Valence bonds for a Heisenberg magnet on a pentagon

Site i has spin sᵢ and spin vector Sᵢ (ħ = 1). Enclose the lowest level E₀ of total spin 1/2, for
  (a) H = 2S₁·S₂ − S₁·S₅ + 2S₂·S₃ + 2S₃·S₄ + 2S₄·S₅, with all spins 1/2
  (b) H = 3S₁·S₂ + 2S₁·S₅ + S₂·S₃ + S₃·S₄ + 3S₄·S₅, with all spins 1/2
  (c) H = 2S₁·S₂ + 3S₁·S₅ + S₂·S₃ + 2S₃·S₄ + 3S₄·S₅, with all spins 1/2

Bounds, including those on percentages, are rounded outwards (lower ones down, upper ones up). Percentages come from the rounded numbers as printed.

(a) Let (i j) be the singlet ↑ᵢ↓ⱼ − ↓ᵢ↑ⱼ, and let the unpaired spin point up. A basis is a = (1 2)(3 4), b = (2 3)(4 5), c = (1 2)(4 5), d = (1 4)(2 3), e = (2 5)(3 4). The operator Tᵢⱼ = ½ − 2Sᵢ·Sⱼ is 1 minus the swap, and crossed bonds reduce by (1 3)(2 4) = (1 2)(3 4) + (1 4)(2 3) and (1 3)↑₂ = (1 2)↑₃ + (2 3)↑₁. It turns a, b, c, d, e into
  T₁₂: 2a, −c, 2c, −a, −a
  T₁₅: a + e, b + d, −a − b − d − e, b + d, a + e
  T₂₃: −d, 2b, −b, 2d, −b
  T₃₄: 2a, −e, −a, −a, 2e
  T₄₅: −c, 2b, 2c, −b, −b
Here H = 7/4 + K/2 with K = −2T₁₂ + T₁₅ − 2T₂₃ − 2T₃₄ − 2T₄₅, and
  Ka = −7a + 2c + 2d + e
  Kb = −7b + 2c + d + 2e
  Kc = a + b − 8c − d − e
  Kd = 4a + 3b − 3d
  Ke = 3a + 4b − 3e

The characteristic polynomial is x⁵ + 28x⁴ + 276x³ + 1136x² + 1680x + 320 = (x² + 10x + 20)(x³ + 18x² + 76x + 16). At x = −11.53 − u, x³ + 18x² + 76x + 16 is −(u³ + 16.59u² + 59.7427u + 0.152…), which has no zero for u ≥ 0, and at x = −11.52 it has the other sign, about 0.44. The factor x² + 10x + 20 first vanishes at −5 − √5 ≈ −7.24. So the lowest root lies between −11.53 and −11.52. Hence −4.015 ≤ E₀ ≤ −4.01. The best single pairing, (2 3)(4 5), has −3, so resonance supplies between 25% and 26% of E₀.

(b) Here H = 5/2 + K/2 with K = −3T₁₂ − 2T₁₅ − T₂₃ − T₃₄ − 3T₄₅, and
  Ka = −10a + 3c + d − 2e
  Kb = −10b + 3c − 2d + e
  Kc = 3a + 3b − 12c + 2d + 2e
  Kd = 4a + b − 4d
  Ke = a + 4b − 4e

The characteristic polynomial is x⁵ + 40x⁴ + 590x³ + 3944x² + 11757x + 12648 = (x + 8)(x² + 14x + 31)(x² + 18x + 51). The factor x² + 18x + 51 first vanishes at −9 − √30 ≈ −14.48 and x² + 14x + 31 first vanishes at −7 − 3√2 ≈ −11.24. The lowest root is −9 − √30 ≈ −14.4772. Hence E₀ = −2 − √30/2 ≈ −4.7386. The best single pairing, (1 2)(4 5), has −9/2, so resonance supplies about 5.0% of E₀.

(c) Here H = 11/4 + K/2 with K = −2T₁₂ − 3T₁₅ − T₂₃ − 2T₃₄ − 3T₄₅, and
  Ka = −11a + 3c + d − 3e
  Kb = −11b + 2c − 3d + 2e
  Kc = 5a + 4b − 10c + 3d + 3e
  Kd = 4a − 5d
  Ke = −a + 4b − 7e

The characteristic polynomial is x⁵ + 44x⁴ + 722x³ + 5444x² + 18685x + 23424 = (x² + 18x + 61)(x³ + 26x² + 193x + 384). At x = −14.55 − u, x³ + 26x² + 193x + 384 is −(u³ + 17.65u² + 71.5075u + 0.156…), and at x = −14.54 it is about 0.56. The factor x² + 18x + 61 first vanishes at −9 − 2√5 ≈ −13.47. So the lowest root lies between −14.55 and −14.54. Hence −4.525 ≤ E₀ ≤ −4.52. The best single pairing, (1 2)(4 5), has −15/4, so resonance supplies between 17% and 18% of E₀.